Ising model on the spinel cation lattice, with J₁, J₂, J₃, W and h

The infinite spinel cation lattice has sites (1,1,−3), (3,−1,−1) of type A and (0,0,0), (2,2,0), (2,0,2), (0,2,2) of type B, repeated with periods (4,4,0), (4,0,4) and (0,4,4), with metric R² = x² + y² + z². Each site has a spin σ = ±1, and H = Σ J σᵢσⱼ + Σ W σᵢσⱼσₖ − Σ h σᵢ, counting each pair once, with couplings labelled by symmetry class. W acts on every image of the triangle (0,0,0), (−3,1,1), (0,2,2) (2 per site).

class | R² | example | pairs per site
1 | 8 | (0,0,0) to (2,2,0), B–B | 2
2 | 11 | (−3,1,1) to (0,0,0), A–B | 4
3 | 12 | (−1,3,−1) to (−3,1,1), A–A | 2/3

Bound the ground-state energy per site, E₀, for (J₁, J₂, J₃, W, h) = (3, 1, 1, −1, 1), (3, −1, 2, 1, 3) and (20, 12, 4, −1, 37).

With spatial averages M = ⟨σ⟩, C = ⟨σᵢσⱼ⟩ and T = ⟨σᵢσⱼσₖ⟩, the energy per site is E = 2J₁C₁ + 4J₂C₂ + (2/3)J₃C₃ + 2WT − (1/3)hM_A − (2/3)hM_B. An inequality that holds in every state of a small cluster can be averaged over all the cluster's symmetry images. That makes it a linear constraint on these moments in any configuration, periodic or not. Below, a, b, c, … are the values on a cluster's sites, in order, and brackets give the classes of their pairs. Each step adds a constraint that the last optimum violates, and minimizes E again. The steps were picked from a wider search, with the final certificate known.

For (3, 1, 1, −1, 1), E = −(1/3)M_A − (2/3)M_B + 6C₁ + 4C₂ + (2/3)C₃ − 2T. Term by term, E ≥ −41/3 at the moments (M_A, M_B, C₁, C₂, C₃, T) = (1, 1, −1, −1, −1, 1).
On the pair a (0,0,0), b (2,2,0) [types BB; in class 1], L₁ = ⟨(1−a)(1−b)⟩ = 1 − 2M_B + C₁ ≥ 0. It was −2 at the last optimum; now linear programming gives E ≥ −13 at (1, 0, −1, −1, −1, 1).
On (−1,3,−1), (−3,1,1) [types AA; in class 3], L₂ = ⟨(1−a)(1−b)⟩ = 1 − 2M_A + C₃ ≥ 0. It was −2; now E ≥ −38/3 at (0, 0, −1, −1, −1, 1).
On the equilateral triangle a (0,0,0), b (2,2,0), c (2,0,2) [types BBB; all pairs in class 1], ⟨(a+b+c)²⟩ = 3 + 6C₁ ≥ 1, as the sum is odd, so L₃ = 1 + 3C₁ ≥ 0. It was −2; now E ≥ −80/9 at (0, 1/3, −1/3, −1, −1, 1).
On (0,0,0), (−3,1,1), (0,2,2) [types BAB; ac in class 1; ab, bc in 2; abc in T], L₄ = ⟨(1−a)(1−b)(1−c)⟩ = 1 − M_A − 2M_B + C₁ + 2C₂ − T ≥ 0. It was −3; now E ≥ −71/9 at (−1/3, −1, −1/3, −1, −1, 1).
On the regular tetrahedron a (0,0,0), b (2,2,0), c (2,0,2), d (0,2,2) [types BBBB; all pairs in class 1], ⟨(a+b+c+d+1)²⟩ = 5 + 8M_B + 12C₁ ≥ 1, so L₅ = 1 + 2M_B + 3C₁ ≥ 0. It was −2; now E ≥ −6 at (−1, −1/2, 0, −1, −1, 1).
On a (1,1,−3), b (3,−1,−1), c (0,0,0), d (2,2,0), e (1,−3,1), f (5,1,1), g (2,0,2) [types AABBAAB], add these lines, whose means follow the arrows:
  4b + a + e + f → 7M_A
  cd + cg + dg → 3C₁
  2(bc + bd + bg) + ac + ad + ce + df + eg + fg → 12C₂
  2(ab + be + bf) → 6C₃
  −(acd + ceg + dfg) → −3T
Over 2⁷ states the least sum is −7, so L₆ = 7 + 7M_A + 3C₁ + 12C₂ + 6C₃ − 3T ≥ 0. It was −21; now E ≥ −53/13 at (−11/13, 0, −1/3, −10/39, 1, 1).
On a (−2,0,−2), b (−4,2,−2), c (−1,3,−1), d (0,0,0), e (−4,4,0), f (−3,1,1), g (0,2,2), k (−2,4,2) [types BBABBABB], add:
  3(c + f) → 6M_A
  ac + af + bc + bf + cd + ce + cg + ck + df + ef + fg + fk → 12C₂
  4cf → 4C₃
  −(abf + acd + bce + cgk + dfg + efk) → −6T
Over 2⁸ states the least sum is −8, so L₇ = 4 + 3M_A + 6C₂ + 2C₃ − 3T ≥ 0. It was −14/13; now E ≥ −59/15 at (−1/5, 0, −1/3, 1/15, −2/5, 1).
On a (−2,0,−2), b (−4,2,−2), c (−1,3,−1), d (0,0,0), e (2,2,0), f (−4,4,0), g (−3,1,1), k (0,2,2), l (−2,4,2) [types BBABBBABB], add:
  2g + c → 3M_A
  3(de + ek) + 2dk + bf − (ab + fl) − 2(ad + kl) → 3C₁
  −2cg → −2C₃
  2(af + bl) + bd + fk − 3(ae + el) → 0, in a further class 4, with R² = 24
  −3bcf − 4(abg + dgk + fgl) − 6(acd + ckl) → −27T
Over 2⁹ states the least sum is −23, so L₈ = 23 + 3M_A + 3C₁ − 2C₃ − 27T ≥ 0. It was −24/5; now E ≥ −35/9 at (−1/3, 0, −1/3, −1/9, 0, 7/9).
The certificate is E + 35/9 = (11/18)L₃ + (11/9)L₄ + (8/9)L₅ + (1/12)L₆ + (5/54)L₇ + (1/108)L₈, in which no term is negative. From above, a search of periodic cells suggests σ = +1 only where 3x − 5z ≡ 0, 2, 4, 6, 8, 16 mod 24 (36-site cell). Per cell 48 of 72, 80 of 144 and 12 of 24 pairs are antiparallel, which matches the optimum, so E₀ = −35/9.
Relative to the ordering energy (a uniformly random configuration’s energy minus this one’s), 35/9, the gap went 251%, 234%, 226%, 129%, 103%, 54%, 4.8%, 1.1%, 0, and dropping one constraint reopens it to 7.9% (L₃), 97% (L₄), 42% (L₅), 2.9% (L₆), 1.4% (L₇) or 1.1% (L₈). The simpler choice of σ = +1 only where 5x + 3y + z ≡ 0, 3, 4, 12, 20, 21 mod 24 (18-site cell) has moments (−1/3, 0, −1/3, −2/9, 1/3, 5/9), so the certificate's nonzero terms are L₆ = 4/3, L₇ = 2/3 and L₈ = 16/3, and it lies (1/12)·(4/3) + (5/54)·(2/3) + (1/108)·(16/3) = 2/9 above the lower bound.

For (3, −1, 2, 1, 3), E = −M_A − 2M_B + 6C₁ − 4C₂ + (4/3)C₃ + 2T. With L₁ to L₈, E ≥ −10 at (0, 1/3, −1/3, 1, −1, −1).
On (0,0,0), (−3,1,1), (0,2,2) [types BAB; ac in 1; ab, bc in 2], (a−b+c)² ≥ 1 gives L₉ = 1 + C₁ − 2C₂ ≥ 0. It was −4/3; now E ≥ −22/3 at (0, 1/3, −1/3, 1/3, −1, −1).
On (−1,3,−1), (0,0,0), (−3,1,1) [types ABA; ab, bc in 2; ac in 3], (a−b+c)² ≥ 1 gives L₁₀ = 1 − 2C₂ + C₃ ≥ 0. It was −2/3; now E ≥ −61/9 at (1/3, 1/3, −1/3, 1/3, −1/3, −1).
On the sites of L₄, L₁₁ = ⟨(1−a)(1+b)(1−c)⟩ = 1 + M_A − 2M_B + C₁ − 2C₂ + T ≥ 0. It was −4/3; now E ≥ −5 at (1, 0, −1/3, 1/3, 1, −1).
On the sites of L₆, add:
  −(a + e + f) − 4b → −7M_A
  cd + cg + dg → 3C₁
  −(ac + ad + ce + df + eg + fg) − 2(bc + bd + bg) → −12C₂
  2(ab + be + bf) → 6C₃
  acd + ceg + dfg → 3T
Over 2⁷ states the least sum is −7, so L₁₂ = 7 − 7M_A + 3C₁ − 12C₂ + 6C₃ + 3T ≥ 0. It was −2; now E ≥ −14/3 at (1, 1/6, −1/3, 1/6, 1, −1).
On the sites of L₅, ⟨(a+b+c+d−1)²⟩ = 5 − 8M_B + 12C₁ ≥ 1, so L₁₃ = 1 − 2M_B + 3C₁ ≥ 0. It was −1/3; now E ≥ −59/13 at (11/13, 0, −1/3, 10/39, 1, −1).
On a (1,1,−3), b (−2,0,−2), c (−4,2,−2), d (−1,3,−1), e (0,0,0), f (2,2,0), g (−4,4,0), k (−3,1,1), l (0,2,2), m (−2,4,2) [types ABBABBBABB], add:
  −2a − 3d → −5M_A
  −(b + e) → −2M_B
  2(ef + el + fl) − be → 5C₁
  bk − (dl + kl) − 2(ae + af + df) − 3de → −10C₂
  4ad → 4C₃
  bg + gl − 2bf → 0, in class 4
  3bde + 2(aef + ekl) + bck + cdg + dlm + gkm → 11T
Over 2¹⁰ states the least sum is −13, so L₁₄ = 13 − 5M_A − 2M_B + 5C₁ − 10C₂ + 4C₃ + 11T ≥ 0. It was −32/13; now E ≥ −13/3 at (5/7, 0, −1/3, 1/3, 6/7, −5/7).
The certificate is E + 13/3 = (7/12)L₅ + (7/12)L₁₁ + (1/6)L₁₂ + (11/12)L₁₃ + (1/12)L₁₄. Take σ = −1 only at (0,2,−6), (0,4,−4), (1,1,−3), (4,2,−2), (2,4,−2), (−2,−2,0), (0,0,0), (1,5,1), (2,0,2), (−2,4,2), (−1,−1,3), (2,−2,4), (0,4,4), (−2,0,6), (−1,3,7), (0,0,8), with periods (8,0,0), (0,8,0), (4,0,12) (36-site cell). Per cell 48 of 72, 64 of 144 and 12 of 24 pairs are antiparallel, and the moments are (1/3, 0, −1/3, 1/9, 0, −7/9), so E₀ = −13/3.
Relative to the ordering energy, 13/3, the gap went 131%, 69%, 56%, 15%, 7.7%, 4.7%, 0, and dropping one constraint reopens it to 14% (L₁₁), 12% (L₁₂), 3.8% (L₁₃) or 4.7% (L₁₄). Dropping just L₅ costs nothing. The simpler choice of σ = −1 only where 5x − 3y + z ≡ 1, 7, 12, 20 mod 24 (18-site cell) has moments (1/3, 0, −1/3, 2/9, 1/3, −5/9), so the certificate's nonzero terms are L₁₂ = 4/3 and L₁₄ = 8/3, and it lies (1/6)·(4/3) + (1/12)·(8/3) = 4/9 above the lower bound.

For (20, 12, 4, −1, 37), E = −(37/3)M_A − (74/3)M_B + 40C₁ + 48C₂ + (8/3)C₃ − 2T. With L₁ to L₁₄, E ≥ −1427/27 at (−1/3, 0, −1/3, −1, 8/9, −1).
On the tetrahedron a (3,−1,−1), b (0,0,0), c (2,2,0), d (2,0,2) [types ABBB; bc, bd, cd in 1; ab, ac, ad in 2], ⟨(a+b+c+d−1)²⟩ = 5 − 2M_A − 6M_B + 6C₁ + 6C₂ ≥ 1, so L₁₅ = 2 − M_A − 3M_B + 3C₁ + 3C₂ ≥ 0. It was −5/3; now E ≥ −245/6 at (1/2, −1/2, 0, −1, 0, −1/2).
On a (3,−1,−1), b (−1,3,−1), c (0,0,0), d (2,2,0), e (2,0,2), f (0,2,2) [types AABBBB], add:
  −(a + b) → −2M_A
  −(c + d) → −2M_B
  cd + ce + cf + de + df + ef → 6C₁
  ac + ad + ae + bc + bd + bf → 6C₂
Over 2⁶ states the least sum is −4, so L₁₆ = 2 − M_A − M_B + 3C₁ + 3C₂ ≥ 0. It was −1; now E ≥ −1096/33 at (4/11, 0, 5/11, −1, −3/11, −10/11).
On (0,0,0), (−3,1,1) [types BA; in class 2], L₁₇ = ⟨(1−a)(1−b)⟩ = 1 − M_A − M_B + C₂ ≥ 0. It was −4/11; now E ≥ −292/9 at (0, 0, 1/3, −1, 1/3, −2/3).
On a (2,−2,−4), b (4,0,−4), c (5,−3,−3), d (1,1,−3), e (2,−4,−2), f (0,−2,−2), g (6,0,−2), k (4,2,−2), l (3,−1,−1), m (4,−4,0), o (6,−2,0), p (0,0,0), r (2,2,0), s (1,−3,1), t (5,1,1), u (4,−2,2), v (2,0,2) [types BBAABBBBABBBBAABB], add:
  −(c + d + s + t) − 12l → −16M_A
  −2(a + b + e + f + g + k + m + o + p + r + u + v) → −24M_B
  5(ae + af + bg + bk + ef + gk + mo + mu + ou + pr + pv + rv) + 2(ab + em + fp + go + kr + uv) → 72C₁
  4(al + bl + el + fl + gl + kl + lm + lo + lp + lr + lu + lv) + 3(ac + ad + bc + bd + ce + cg + cm + co + df + dk + dp + dr + es + fs + gt + kt + ms + ot + ps + rt + su + sv + tu + tv) → 120C₂
  4(cl + dl + ls + lt) → 16C₃
  ace + adf + bcg + bdk + cmo + dpr + efs + gkt + msu + otu + psv + rtv − 2(abl + elm + flp + glo + klr + luv) → 0
Over 2¹⁷ states the least sum is −56, so L₁₈ = 7 − 2M_A − 3M_B + 9C₁ + 15C₂ + 2C₃ ≥ 0. It was −13/3; now E ≥ −253/9 at (−1/3, 0, −1/3, −4/9, 1, 1/9).
On (3,−1,−1), (0,0,0), (3,3,3) [types ABA; ab in 2; bc in a further class 5′, with R² = 27; ac in a further class 6, with R² = 32], (a+b−c)² ≥ 1 gives 1 + C₂ − C₅′ − C₆ ≥ 0. On a (3,−1,−1), b (0,0,0), c (2,2,0), d (2,0,2), e (0,2,2) [types ABBBB; bc, bd, be, cd, ce, de in 1; ab, ac, ad in 2; ae in 5′], ⟨(a+b+c+d+e)²⟩ = 5 + 12C₁ + 6C₂ + 2C₅′ ≥ 1, so 2 + 6C₁ + 3C₂ + C₅′ ≥ 0. On the centred tetrahedron a (5,−3,−3), b (1,1,−3), c (3,−1,−1), d (1,−3,1), e (5,1,1) [types AAAAA; ac, bc, cd, ce in 3; ab, ad, ae, bd, be, de in 6], ⟨(a+b−c+d+e)²⟩ = 5 − 8C₃ + 12C₆ ≥ 1, so 1 − 2C₃ + 3C₆ ≥ 0. Adding these three with weights 3, 3 and 1 cancels C₅′ and C₆ and leaves 10 + 18C₁ + 12C₂ − 2C₃ ≥ 0, or L₁₉ = 5 + 9C₁ + 6C₂ − C₃ ≥ 0. It was −5/3; now E ≥ −587/21 at (1/7, 0, −1/3, −2/7, 2/7, −1/21).
The certificate is E + 587/21 = (2/3)L₃ + 2L₄ + (94/21)L₁₅ + (65/21)L₁₆ + (29/21)L₁₈ + (2/21)L₁₉. Take σ = −1 only at (3,−1,−1), (−2,−2,0), (0,0,0), (0,2,2), (−2,4,2), (3,3,3), (2,−2,4), (4,0,4), (0,−2,6), (−2,0,6), with periods (8,0,0), (0,8,0), (4,4,8) (24-site cell). Per cell 32 of 48, 56 of 96 and 8 of 16 pairs are antiparallel, and the moments are (1/2, 0, −1/3, −1/6, 0, −1/6), so −587/21 ≤ E₀ ≤ −163/6. The gap, (29/21)·(1/2) + (2/21)·1 = 11/14, comes from L₁₈ = 1/2 and L₁₉ = 1. The search did not close it.
Relative to the ordering energy, 163/6, the gap went 95%, 50%, 22%, 19%, 3.5%, 2.9%, and dropping one constraint widens it to 10% (L₄), 17% (L₁₅), 6.4% (L₁₆), 19% (L₁₈) or 3.5% (L₁₉). Dropping just L₃ costs nothing. The simpler choice of σ = −1 only where 5x + 3y + z ≡ 0, 3, 4, 12, 20, 21 mod 24 (18-site cell) has moments (1/3, 0, −1/3, −2/9, 1/3, −5/9), so the certificate's nonzero terms are L₄ = 4/9, L₁₈ = 2/3 and L₁₉ = 1/3, and it lies 2·(4/9) + (29/21)·(2/3) + (2/21)·(1/3) = 116/63 above the lower bound.

The searches whose results were kept took 3 s.